10 repelling beads joined by 15 springs

Classical beads a to j move in a plane. Each of the springs ab, bc, be, bh, cd, cf, ci, de, dh, dj, ef, ei, fg, fh, hi has the energy r²/2, and each of the 45 pairs of beads adds −ln r, r being their distance. Springs can cross. Enclose the lowest energy E₀.

Bounds are rounded outwards (lower ones down, upper ones up), the best c down, and energies in other dimensions up. Unless stated otherwise, gaps come from the printed bounds.

For any w > 0, −ln r ≥ m(w) − wr²/2 with m = (1 + ln w)/2, and equality at w = 1/r². Giving each pair a weight w leaves Σ m(w) plus a quadratic form in the positions, with the matrix Ω = L − L(w), where L is the springs' graph Laplacian and L(w) that of the weights. So Ω ⪰ 0 proves E₀ ≥ Σ m(w).

Equal weights. The degrees are 1, 4, 4, 4, 4, 4, 1, 4, 3, 1, and det(λ − L) = λ(λ − 4)²(λ² − 5λ + 3)²(λ³ − 12λ² + 38λ − 30). Its lowest nonzero root, 0.6972, must cover the eigenvalue 10w of L(w), so w = 0.06972 and E₀ ≥ −37.43.

Paths. There are 15, 18, 9, 3 pairs at graph distances D = 1, 2, 3, 4. Try w = c/D². By Cauchy–Schwarz a pair's r² is at most D times the sum of r² along a shortest path, so it loads each spring there by c/D, shared equally among such paths. The loads, divided by c, are
ab dj fg: 1 + 3/2 + 3/3 + 2/4 = 4
bc be bh cd cf de dh ef fh: 1 + (5/2)/2 + (5/3)/3 + (2/3)/4 = 2.9722
ci ei hi: 1 + (3/2)/2 + 1/3 = 2.0833
Loads up to 1 keep Ω ⪰ 0, so c ≈ 0.2500. The unrounded c gives m ≈ −0.1931, −0.8863, −1.2918, −1.5794 and E₀ ≥ −35.22. Testing Ω directly allows c = 0.344, for −28.04.

Free weights. E is convex in the Gram matrix of the beads, so its minimum in 9 dimensions is easy to find, and its unrounded distances give the best w, here rounded down.
pairs | D | r | w | m | r in 2D
ab dj fg | 1 | 2.162 | 0.214 | −0.2709 | 2.15–2.18
bc be bh cd cf de dh ef fh | 1 | 1.701 | 0.345 | −0.0321 | 1.16–2.19
ci ei hi | 1 | 1.285 | 0.605 | 0.2487 | 0.83–1.57
ac ae ah cg cj eg ej gh hj | 2 | 3.781 | 0.0699 | −0.8303 | 3.33–4.35
bd bf df | 2 | 2.652 | 0.142 | −0.4760 | 2.52–3.18
bi di fi | 2 | 2.058 | 0.236 | −0.2220 | 1.58–2.74
ce ch eh | 2 | 1.182 | 0.715 | 0.3323 | 0.82–1.00
ad af bg bj dg fj | 3 | 4.638 | 0.0464 | −1.0352 | 4.41–5.30
ai gi ij | 3 | 4.047 | 0.061 | −0.8984 | 3.49–4.89
ag aj gj | 4 | 6.349 | 0.0248 | −1.3485 | 5.97–7.34
Ω has the diagonal 0.373, 2.138, 0.72, 2.138, 0.72, 2.138, 0.373, 0.72, 0.294, 0.373, and exact elimination finds only the positive pivots 0.373, 0.481, 0.172, 1.03, 0.01, 0.07, 0.001, 0.004, 0.0008. So E₀ ≥ −21.88. Weights of 14 digits (<0.01 s) give −21.86, and with the best of 150 descents in 2D,
−21.86 ≤ E₀ ≤ −20.57.

Relative to the spring energy, which the virial theorem fixes at 22.5, the gap is 75% with equal weights, 65% with paths, 33% with the best c and 5.7% with free weights. The relaxed optimum spans 5 dimensions (numerically), with Σx² = 23.7, 23.7, 2.34, 0.699, 0.699 along its principal axes. The trial has Σx² = 32.5, 20.4. Of the gap, from unrounded values, 1.2% is the quadratic form Ω, and the tangents lose 98.8%, led by the rows of bc (34.1%), ce (16.2%) and ci (15.1%). The best energies found in 1D (−14.69) and in 3D (−21.31) obey the same bound.